Three-index conditions on a few orbitals: MgSiH₃ with Si–H at 2.5 Å, (7e, 7o)

The model geometry is C3v, with these bond lengths in Å: Mg–Si 2.66; each Si–H 1.50. Angle: H1–Si–H2 106°. From there Si–H1, Si–H2 and Si–H3 are set to 2.5 Å, the pieces moving rigidly. H is the Coulomb Hamiltonian of 7 electrons in the 7 natural orbitals of a ²A′ CASSCF/cc-pVDZ solution, with 11 inner orbitals (9 a′, 2 a″) kept full. This finite model is defined by its integrals in double precision, and its lower bounds say nothing about the continuum.

Orbitals (Cs labels; main atomic weights):
1 (a′): σ(Mg–Si, Si–H); Si 3p 38%, H 1s 37%
2 (a′): σ(Si–H1); H1 1s 40%, Si 3p 39%
3 (a″): σ(Si–H2, Si–H3); H2/H3 1s 59%, Si 3p 39%
4 (a′): σ*(Mg–Si); Mg 3s 62%, Mg 3p 15%
5 (a′): σ*(Si–H); H 1s 49%, Si 3p 34%
6 (a′): σ*(Si–H1); Si 3p 58%, H1 1s 27%
7 (a″): σ*(Si–H2, Si–H3); Si 3p 58%, H2/H3 1s 40%

The determinant Φ with occupations |2221000⟩ and unpaired spins up lies at −489.9261 hartree. E is H's lowest doublet eigenvalue, in millihartree (mEh) from there, and −E will be called the correlation energy. On which orbitals must T1 and T2′ be imposed to mend the DQG lower bound?

Energy bounds are rounded outwards (lower ones down, upper ones up). The gaps and percentages that follow come from the printed numbers.

⟨H⟩ is linear in the one- and two-electron density matrices (the moments), so its minimum under conditions that every state obeys is a lower bound, here certified in interval arithmetic. The minimizing moments are called the optimum. With annihilators a, occupations n = a†a and their total N, ⟨B†B⟩ ≥ 0 for any linear combination B of monomials aa (D), a†a† (Q) or a†a (G). For aaa (T1) or a†aa (T2), the three-electron terms cancel in ⟨B†B + BB†⟩ ≥ 0. T2′ is ⟨B†B + CC†⟩ ≥ 0, where C is of type a†aa and B adds single annihilators to it. With S_z = S = 1/2, the sum rules are ⟨X(N↑ − 4)⟩ = ⟨X(N↓ − 3)⟩ = ⟨XS₊⟩ = 0 for X = 1 or a†a.

Full CI (404 ²A′ functions) gives a state Ψ with the leading weights |2221000⟩ 0.701, |1121110⟩ 0.034, |1211101⟩ 0.034, |2021020⟩ 0.023, |2201002⟩ 0.023, |0221200⟩ 0.016 and occupations 1.824, 1.778, 1.778, 1.004, 0.257, 0.179, 0.179. Ψ proves E ≤ −145.241 and is numerically exact, so a lower bound's gap to that is its own slack. DQG gives E ≥ −152.16 in 0.5 s, a gap of 6.919 mEh, or 4.8% of the correlation energy.

Restricted to k orbitals, T1 and T2′ are matrices with one row for each operator, or C(2k,3) + 2k C(2k,2) + 2k rows. The DQG optimum, with (uncertified) occupations 1.791, 1.773, 1.773, 1.003, 0.278, 0.191, 0.191, violates them by over 10⁻⁵ on 0 of the 21 pairs, 12 of the 35 triples and 30 of the 35 quadruples of orbitals. An eigenvalue is the least value of a condition's mean square over B with coefficients of norm 1. Each line below adds the conditions on one of the most violated sets to DQG, or on all sets of a size at once, as separate matrices.
orbitals | rows | lowest eigenvalue | E ≥ | DQG gap closed
{1,5,6} | 116 | −0.0082 | −152.13 | 0.4%
{1,4,5} | 116 | −0.0079 | −151.74 | 6.1%
{2,5,6} | 116 | −0.0073 | −152.11 | 0.7%
{1,2,5,6} | 288 | −0.023 | −151.64 | 7.5%
{4,5,6,7} | 288 | −0.018 | −151.88 | 4.0%
{1,4,5,6} | 288 | −0.016 | −151.53 | 9.1%
{2,5,6,7} | 288 | −0.013 | −151.96 | 2.9%
all pairs | 672 | – | −152.16 | 0%
all triples | 4060 | – | −151.65 | 7.4%

Now grow the best of those quadruples, 1 [σ(Mg–Si, Si–H)], 4 [σ*(Mg–Si)], 5 [σ*(Si–H)] and 6 [σ*(Si–H1)], by adding each time the orbital that exposes the lowest eigenvalue. The DQG optimum violates T1 on the set. Take B₁ = a₅↓a₄↑a₁↑ and B₂ = a₄↓a₄↑a₁↑ (braces are anticommutators).
rounded mean of | Ψ | DQG
{B₁†, B₁} = n₁↑n₄↑n₅↓ + (1−n₁↑)(1−n₄↑)(1−n₅↓) = 1 − n₁↑ − n₄↑ − n₅↓ + n₁↑n₄↑ + n₁↑n₅↓ + n₄↑n₅↓ | 0.0622 | 0.0455
{B₂†, B₂} = n₁↑n₄↑n₄↓ + (1−n₁↑)(1−n₄↑)(1−n₄↓) | 0.0163 | 0.0204
{B₁†, B₂} = [n₁↑n₄↑ − (1−n₁↑)(1−n₄↑)]a†₅↓a₄↓ = −(1 − n₁↑ − n₄↑)a†₅↓a₄↓ | −0.0273 | −0.0351
In the last column the cross term's size exceeds the Cauchy–Schwarz limit √(0.0455×0.0204) = 0.0305. For B = B₁ + 2B₂, ⟨B†B + BB†⟩ = 0.0455 + 4×0.0204 − 4×0.0351 = −0.0133, against 0.0182 in Ψ.
The DQG optimum violates T2′ on the set. Take B₁ = a†₆↑a₆↓a₄↓ and B₂ = a†₆↑a₆↓a₅↓.
rounded mean of | Ψ | DQG
{B₁†, B₁} = n₄↓(1−n₆↑)n₆↓ + (1−n₄↓)n₆↑(1−n₆↓) = n₆↑ − n₄↓n₆↑ + n₄↓n₆↓ − n₆↑n₆↓ | 0.0421 | 0.0315
{B₂†, B₂} = n₅↓(1−n₆↑)n₆↓ + (1−n₅↓)n₆↑(1−n₆↓) | 0.0213 | 0.0088
{B₁†, B₂} = [(1−n₆↑)n₆↓ − n₆↑(1−n₆↓)]a†₄↓a₅↓ = −(n₆↑ − n₆↓)a†₄↓a₅↓ | 0.0142 | 0.0190
In the last column the cross term's size exceeds the Cauchy–Schwarz limit √(0.0315×0.0088) = 0.0166. For B = B₁ − 2B₂, ⟨B†B + BB†⟩ = 0.0315 + 4×0.0088 − 4×0.0190 = −0.0093, against 0.0705 in Ψ. With 288 rows on {1,4,5,6} (0.7 s), E ≥ −151.53: 9.1% of the DQG gap is closed.

Adding orbital 2, 3 or 7 would expose an eigenvalue of −0.025, −0.0043 or −0.021, so 2 [σ(Si–H1)] is next. The previous optimum violates T1 on the enlarged set. Take B₁ = a₆↑a₅↑a₄↑ and B₂ = a₆↑a₅↑a₂↑.
rounded mean of | Ψ | optimum
{B₁†, B₁} = n₄↑n₅↑n₆↑ + (1−n₄↑)(1−n₅↑)(1−n₆↑) = 1 − n₄↑ − n₅↑ − n₆↑ + n₄↑n₅↑ + n₄↑n₆↑ + n₅↑n₆↑ | 0.0160 | 0.0162
{B₂†, B₂} = n₂↑n₅↑n₆↑ + (1−n₂↑)(1−n₅↑)(1−n₆↑) | 0.0131 | 0.0026
{B₁†, B₂} = [n₅↑n₆↑ − (1−n₅↑)(1−n₆↑)]a†₄↑a₂↑ = −(1 − n₅↑ − n₆↑)a†₄↑a₂↑ | 0.0082 | 0.0123
In the last column the cross term's size exceeds the Cauchy–Schwarz limit √(0.0162×0.0026) = 0.0065. For B = B₁ − B₂, ⟨B†B + BB†⟩ = 0.0162 + 0.0026 − 2×0.0123 = −0.0058, against 0.0127 in Ψ. With 580 rows on {1,2,4,5,6} (1.6 s), E ≥ −149.95: 32% of the DQG gap is closed.

Adding orbital 3 or 7 would expose an eigenvalue of −0.016 or −0.033, so 7 [σ*(Si–H2, Si–H3)] is next. The previous optimum violates T1 on the enlarged set. Take B₁ = a₇↑a₅↓a₅↑, B₂ = a₇↑a₁↓a₁↑, B₃ = a₇↑a₆↑a₂↓ and B₄ = a₇↑a₅↑a₁↓.
rounded mean of | Ψ | optimum
{B₁†, B₁} = n₅↑n₅↓n₇↑ + (1−n₅↑)(1−n₅↓)(1−n₇↑) = 1 − n₅↑ − n₅↓ − n₇↑ + n₅↑n₅↓ + n₅↑n₇↑ + n₅↓n₇↑ | 0.7575 | 0.7523
{B₂†, B₂} = n₁↑n₁↓n₇↑ + (1−n₁↑)(1−n₁↓)(1−n₇↑) | 0.0736 | 0.0718
{B₃†, B₃} = n₂↓n₆↑n₇↑ + (1−n₂↓)(1−n₆↑)(1−n₇↑) | 0.0370 | 0.0429
{B₄†, B₄} = n₁↓n₅↑n₇↑ + (1−n₁↓)(1−n₅↑)(1−n₇↑) | 0.0217 | 0.0139
{B₁†, B₂} = [n₇↑ + (1−n₇↑)]a†₅↑a†₅↓a₁↓a₁↑ = a†₅↑a†₅↓a₁↓a₁↑ | −0.1279 | −0.1507
{B₁†, B₃} = [n₇↑ + (1−n₇↑)]a†₅↑a†₅↓a₆↑a₂↓ = a†₅↑a†₅↓a₆↑a₂↓ | −0.0019 | −0.0023
{B₁†, B₄} = −[n₅↑n₇↑ − (1−n₅↑)(1−n₇↑)]a†₅↓a₁↓ = (1 − n₅↑ − n₇↑)a†₅↓a₁↓ | 0.0378 | 0.0547
{B₂†, B₃} = [n₇↑ + (1−n₇↑)]a†₁↑a†₁↓a₆↑a₂↓ = a†₁↑a†₁↓a₆↑a₂↓ | −0.0013 | −0.0005
{B₂†, B₄} = −[n₁↓n₇↑ − (1−n₁↓)(1−n₇↑)]a†₁↑a₅↑ = (1 − n₁↓ − n₇↑)a†₁↑a₅↑ | 0.0015 | 0.0020
{B₃†, B₄} = [n₇↑ + (1−n₇↑)]a†₂↓a†₆↑a₅↑a₁↓ = a†₂↓a†₆↑a₅↑a₁↓ | −0.0226 | −0.0221
For B = B₁ + 2B₂ − 3B₃ − 6B₄, the last column gives ⟨B†B + BB†⟩ = 0.7523 + 4×0.0718 + 9×0.0429 + 36×0.0139 − 4×0.1507 + 6×0.0023 − 12×0.0547 + 12×0.0005 − 24×0.0020 − 36×0.0221 = −0.1570, against 0.3783 in Ψ.
The previous optimum violates T2′ on the enlarged set. Take B₁ = a†₇↑a₇↓a₄↓, B₂ = a†₇↑a₇↓a₆↓ and B₃ = a†₇↑a₇↓a₅↓.
rounded mean of | Ψ | optimum
{B₁†, B₁} = n₄↓(1−n₇↑)n₇↓ + (1−n₄↓)n₇↑(1−n₇↓) = n₇↑ − n₄↓n₇↑ + n₄↓n₇↓ − n₇↑n₇↓ | 0.042 | 0.033
{B₂†, B₂} = n₆↓(1−n₇↑)n₇↓ + (1−n₆↓)n₇↑(1−n₇↓) | 0.038 | 0.031
{B₃†, B₃} = n₅↓(1−n₇↑)n₇↓ + (1−n₅↓)n₇↑(1−n₇↓) | 0.021 | 0.009
{B₁†, B₂} = [(1−n₇↑)n₇↓ − n₇↑(1−n₇↓)]a†₄↓a₆↓ = −(n₇↑ − n₇↓)a†₄↓a₆↓ | 0.008 | 0.009
{B₁†, B₃} = [(1−n₇↑)n₇↓ − n₇↑(1−n₇↓)]a†₄↓a₅↓ = −(n₇↑ − n₇↓)a†₄↓a₅↓ | 0.014 | 0.018
{B₂†, B₃} = [(1−n₇↑)n₇↓ − n₇↑(1−n₇↓)]a†₆↓a₅↓ = −(n₇↑ − n₇↓)a†₆↓a₅↓ | −0.016 | −0.015
For B = B₁ − B₂ − 2B₃, the last column gives ⟨B†B + BB†⟩ = 0.033 + 0.031 + 4×0.009 − 2×0.009 − 4×0.018 − 4×0.015 = −0.050, against 0.028 in Ψ. With 1,024 rows on {1,2,4,5,6,7} (2.6 s), E ≥ −148.60: 51% of the DQG gap is closed.

Orbital 3 [σ(Si–H2, Si–H3)] comes last. The previous optimum violates T1 on the enlarged set. Take B₁ = a₇↑a₆↑a₃↑ and B₂ = a₇↑a₅↑a₃↑.
rounded mean of | Ψ | optimum
{B₁†, B₁} = n₃↑n₆↑n₇↑ + (1−n₃↑)(1−n₆↑)(1−n₇↑) = 1 − n₃↑ − n₆↑ − n₇↑ + n₃↑n₆↑ + n₃↑n₇↑ + n₆↑n₇↑ | 0.0340 | 0.0269
{B₂†, B₂} = n₃↑n₅↑n₇↑ + (1−n₃↑)(1−n₅↑)(1−n₇↑) | 0.0131 | 0.0103
{B₁†, B₂} = [n₃↑n₇↑ − (1−n₃↑)(1−n₇↑)]a†₆↑a₅↑ = −(1 − n₃↑ − n₇↑)a†₆↑a₅↑ | −0.0193 | −0.0191
In the last column the cross term's size exceeds the Cauchy–Schwarz limit √(0.0269×0.0103) = 0.0166. For B = B₁ + 2B₂, ⟨B†B + BB†⟩ = 0.0269 + 4×0.0103 − 4×0.0191 = −0.0083, against 0.0092 in Ψ.
The previous optimum violates T2′ on the enlarged set. Take B₁ = a†₂↓a₆↑a₃↑, B₂ = a†₁↓a₅↑a₃↑, B₃ = a†₂↓a₅↑a₃↑ and B₄ = a†₃↓a₇↑a₃↑.
rounded mean of | Ψ | optimum
{B₁†, B₁} = (1−n₂↓)n₃↑n₆↑ + n₂↓(1−n₃↑)(1−n₆↑) = n₂↓ − n₂↓n₃↑ − n₂↓n₆↑ + n₃↑n₆↑ | 0.11926 | 0.11723
{B₂†, B₂} = (1−n₁↓)n₃↑n₅↑ + n₁↓(1−n₃↑)(1−n₅↑) | 0.08430 | 0.09137
{B₃†, B₃} = (1−n₂↓)n₃↑n₅↑ + n₂↓(1−n₃↑)(1−n₅↑) | 0.07900 | 0.07522
{B₄†, B₄} = n₃↑(1−n₃↓)n₇↑ + (1−n₃↑)n₃↓(1−n₇↑) | 0.04889 | 0.04377
{B₁†, B₂} = −[n₃↑ + (1−n₃↑)]a†₁↓a†₆↑a₅↑a₂↓ = −a†₁↓a†₆↑a₅↑a₂↓ | 0.04283 | 0.04791
{B₁†, B₃} = [(1−n₂↓)n₃↑ − n₂↓(1−n₃↑)]a†₆↑a₅↑ = −(n₂↓ − n₃↑)a†₆↑a₅↑ | −0.03928 | −0.03827
{B₁†, B₄} = −[n₃↑ + (1−n₃↑)]a†₃↓a†₆↑a₇↑a₂↓ = −a†₃↓a†₆↑a₇↑a₂↓ | −0.03095 | −0.04359
{B₂†, B₃} = −[n₃↑n₅↑ − (1−n₃↑)(1−n₅↑)]a†₂↓a₁↓ = (1 − n₃↑ − n₅↑)a†₂↓a₁↓ | −0.01809 | −0.01540
{B₂†, B₄} = −[n₃↑ + (1−n₃↑)]a†₃↓a†₅↑a₇↑a₁↓ = −a†₃↓a†₅↑a₇↑a₁↓ | −0.04283 | −0.04834
{B₃†, B₄} = −[n₃↑ + (1−n₃↑)]a†₃↓a†₅↑a₇↑a₂↓ = −a†₃↓a†₅↑a₇↑a₂↓ | −0.02003 | −0.01735
For B = 2B₁ + 3B₂ + 3B₃ + 6B₄, the last column gives ⟨B†B + BB†⟩ = 4×0.11723 + 9×0.09137 + 9×0.07522 + 36×0.04377 + 12×0.04791 − 12×0.03827 − 24×0.04359 − 18×0.01540 − 36×0.04834 − 36×0.01735 = −0.02857, against 0.41800 in Ψ. With 1,652 rows on {1,2,3,4,5,6,7} (6.3 s), E ≥ −145.525: 96% of the DQG gap is closed, and 0.284 mEh (0.20% of the correlation energy) is left.

So 6 of the 7 orbitals, with 62% of the rows, bring 54% of what all 7 gain.